Testing six moments of three qubits

X, Y, Z are Pauli matrices. Does any state have these means?
  (a) ⟨X₁⟩ = 0.1, ⟨Z₁⟩ = 0, ⟨Y₁Y₃⟩ = −0.5, ⟨Z₂X₃⟩ = −0.4, ⟨X₁Z₂X₃⟩ = −0.5, ⟨Z₁Z₂Z₃⟩ = −0.5
  (b) ⟨X₁⟩ = −0.6, ⟨Z₁⟩ = 0.2, ⟨Y₁Y₃⟩ = −0.4, ⟨Z₂X₃⟩ = 0.2, ⟨X₁Z₂X₃⟩ = 0.6, ⟨Z₁Z₂Z₃⟩ = 0
  (c) ⟨X₁⟩ = −0.9, ⟨Z₁⟩ = −0.4, ⟨Y₁Y₃⟩ = 0.1, ⟨Z₂X₃⟩ = 0.2, ⟨X₁Z₂X₃⟩ = −0.5, ⟨Z₁Z₂Z₃⟩ = −0.1
  (d) ⟨X₁⟩ = −0.1, ⟨Z₁⟩ = 0.4, ⟨Y₁Y₃⟩ = 0.3, ⟨Z₂X₃⟩ = 0.4, ⟨X₁Z₂X₃⟩ = −0.8, ⟨Z₁Z₂Z₃⟩ = 0.7

(a) For A = x₁ + x₂·X₁ + x₃·iY₁ + x₄·Z₂X₃ + x₅·iZ₁Y₃ with real x, every state has ⟨A†A⟩ = xᵀMx ≥ 0. Here Mᵢⱼ is the real part of ⟨Oᵢ†Oⱼ⟩, for the operators O in A:
  M₁₁ = 1; M₁₂ = ⟨X₁⟩; M₁₃ = 0; M₁₄ = ⟨Z₂X₃⟩; M₁₅ = 0
  M₂₂ = 1; M₂₃ = −⟨Z₁⟩; M₂₄ = ⟨X₁Z₂X₃⟩; M₂₅ = ⟨Y₁Y₃⟩
  M₃₃ = 1; M₃₄ = 0; M₃₅ = 0
  M₄₄ = 1; M₄₅ = −⟨Z₁Z₂Z₃⟩
  M₅₅ = 1
With the given numbers, M = [[1, 0.1, 0, −0.4, 0], [0.1, 1, 0, −0.5, −0.5], [0, 0, 1, 0, 0], [−0.4, −0.5, 0, 1, 0.5], [0, −0.5, 0, 0.5, 1]]. No principal 2 × 2 minor is negative. Completing squares,
  10xᵀMx = 10x₃² + (5/2)(−x₂ + x₄ + 2x₅)² + (1/10)(10x₁ + x₂ − 4x₄)² + (1/590)(−21x₂ + 59x₄)² + (785/118)x₂².

No square has a negative coefficient, which proves nothing by itself. But the means are those of 3|↑↑↓⟩ − |↑↓↑⟩ − 2|↓↑↑⟩ + |↓↑↓⟩ + 2|↓↓↑⟩ + |↓↓↓⟩ (with Z = 1 on ↑), of squared norm 20.

(b) With the given numbers, M = [[1, −0.6, 0, 0.2, 0], [−0.6, 1, −0.2, 0.6, −0.4], [0, −0.2, 1, 0, 0], [0.2, 0.6, 0, 1, 0], [0, −0.4, 0, 0, 1]]. Completing squares,
  5xᵀMx = (1/5)(−x₂ + 5x₃)² + (1/5)(−2x₂ + 5x₅)² + (1/4)(−3x₁ + 4x₂ + 3x₄)² + (1/44)(11x₁ + 13x₄)² − (12/11)x₄².

The squared forms are independent, so a negative coefficient makes xᵀMx negative for some x, and no state has these means. For example, A = 2 + 3X₁ + iY₁ − 2Z₂X₃ + iZ₁Y₃ demands 19 + 12⟨X₁⟩ − 8⟨Z₂X₃⟩ − 6⟨Z₁⟩ − 12⟨X₁Z₂X₃⟩ + 6⟨Y₁Y₃⟩ + 4⟨Z₁Z₂Z₃⟩ ≥ 0, but 19 + 12·(−0.6) − 8·0.2 − 6·0.2 − 12·0.6 + 6·(−0.4) = −0.6.

(c) With the given numbers, M = [[1, −0.9, 0, 0.2, 0], [−0.9, 1, 0.4, −0.5, 0.1], [0, 0.4, 1, 0, 0], [0.2, −0.5, 0, 1, 0.1], [0, 0.1, 0, 0.1, 1]]. Completing squares,
  10xᵀMx = (2/5)(2x₂ + 5x₃)² + (1/10)(10x₁ − 9x₂ + 2x₄)² + (1/30)(3x₂ − 32x₄ + 10x₅)² + (5/12)(7x₄ + 4x₅)² − (899/20)x₄².

No state has these means: A = 2 + 3X₁ − iY₁ + Z₂X₃ demands 15 + 12⟨X₁⟩ + 4⟨Z₂X₃⟩ + 6⟨Z₁⟩ + 6⟨X₁Z₂X₃⟩ ≥ 0, but 15 + 12·(−0.9) + 4·0.2 + 6·(−0.4) + 6·(−0.5) = −0.4.

(d) With the given numbers, M = [[1, −0.1, 0, 0.4, 0], [−0.1, 1, −0.4, −0.8, 0.3], [0, −0.4, 1, 0, 0], [0.4, −0.8, 0, 1, −0.7], [0, 0.3, 0, −0.7, 1]]. Completing squares,
  10xᵀMx = (2/5)(−2x₂ + 5x₃)² + (1/10)(10x₁ − x₂ + 4x₄)² + (1/10)(3x₂ − 7x₄ + 10x₅)² + (1/14)(−11x₂ + 7x₄)² − (87/70)x₂².

No state has these means: A = 1 − 2X₁ − iY₁ − 3Z₂X₃ − iZ₁Y₃ demands 16 − 4⟨X₁⟩ − 6⟨Z₂X₃⟩ − 4⟨Z₁⟩ + 12⟨X₁Z₂X₃⟩ + 4⟨Y₁Y₃⟩ − 6⟨Z₁Z₂Z₃⟩ ≥ 0, but 16 − 4·(−0.1) − 6·0.4 − 4·0.4 + 12·(−0.8) + 4·0.3 − 6·0.7 = −0.2.